The saturation field of a spin-½ Heisenberg strip with two sites, one triangle and five squares per cell

Each cell n ∈ ℤ has spins aₙ and bₙ of length ½ (ħ = 1), and

H = H₀ − h Sᶻ_total, with H₀ = Σₙ [aₙ·aₙ₊₁ + 0.25 (aₙ·bₙ₊₁ + bₙ·aₙ₊₂ + aₙ·aₙ₊₂) + bₙ·bₙ₊₂].

Bracket h_sat, the least h at which the polarized state is a ground state.

Upper bounds are rounded up.

The polarized state has ⟨H₀⟩ = 2 × 1/4 + 3 × 0.25 × 1/4 = 0.6875 per cell. A magnon (one spin lowered by a step) of momentum k costs an eigenvalue of h + T, where the Hermitian matrix T has

T_aa = −1.5 + cos k + 0.25 cos 2k, T_bb = −1.25 + cos 2k, T_ab = 0.125 (e^(ik) + e^(−2ik)).

With u = cos k, det(h + T) = h² + 2.5u²h + uh − 4h + u⁴ + 1.875u³ − 4.625u² − (69/32)u + 125/32. This is h(h − 0.5) at k = 0 and (h − 2.25)(h − 0.25) at k = π. Over all k, the largest root in h occurs at k ≈ 0.527π. Below it a magnon lowers the energy, so h_sat ≥ h₁ ≈ 2.31627.

For each spin let ν = ½ − Sᶻ and β = S⁺. Then, summing the quadratic form over sites, H = const + β†(h + T)β + V, with

V = Σₙ [ν(aₙ)ν(aₙ₊₁) + 0.25 [ν(aₙ)ν(bₙ₊₁) + ν(bₙ)ν(aₙ₊₂) + ν(aₙ)ν(aₙ₊₂)] + ν(bₙ)ν(bₙ₊₂)].

Every part is nonnegative at h₁, so h_sat = h₁ exactly.

For comparison, H is the sum of the translates of

K = (1/2) (a₁·a₂ + a₂·a₃) + (1/8) (a₁·b₂ + a₂·b₃) + (1/4) (b₁·a₃ + a₁·a₃) + b₁·b₃ − h[(1/3) (aᶻ₁ + aᶻ₂ + aᶻ₃ + bᶻ₁ + bᶻ₂ + bᶻ₃)],

whose polarized state lies below all its states with 1, 2, 3 and 4 magnons beyond h ≈ 3.36702, 2.814, 1.967 and 1.407 respectively (no larger number needs more than the highest of these), so h_sat ≤ 3.368. Adding to K the best terms that cancel between translates gives 2.31628.

With coupling g on aₙ·aₙ₊₁ + bₙ·bₙ₊₂, the cluster a₁…b₄ confirms each h₁ as h_sat to 0.00001:

g | h₁ | reached at
−1 | 0.5 | k = 0
0.25 | 1.1546 | k ≈ 0.597π
0.5 | 1.5152 | k ≈ 0.614π
1.5 | 3.2819 | k ≈ 0.508π
2 | 4.2711 | k ≈ 0.504π
3 | 6.2626 | k ≈ 0.501π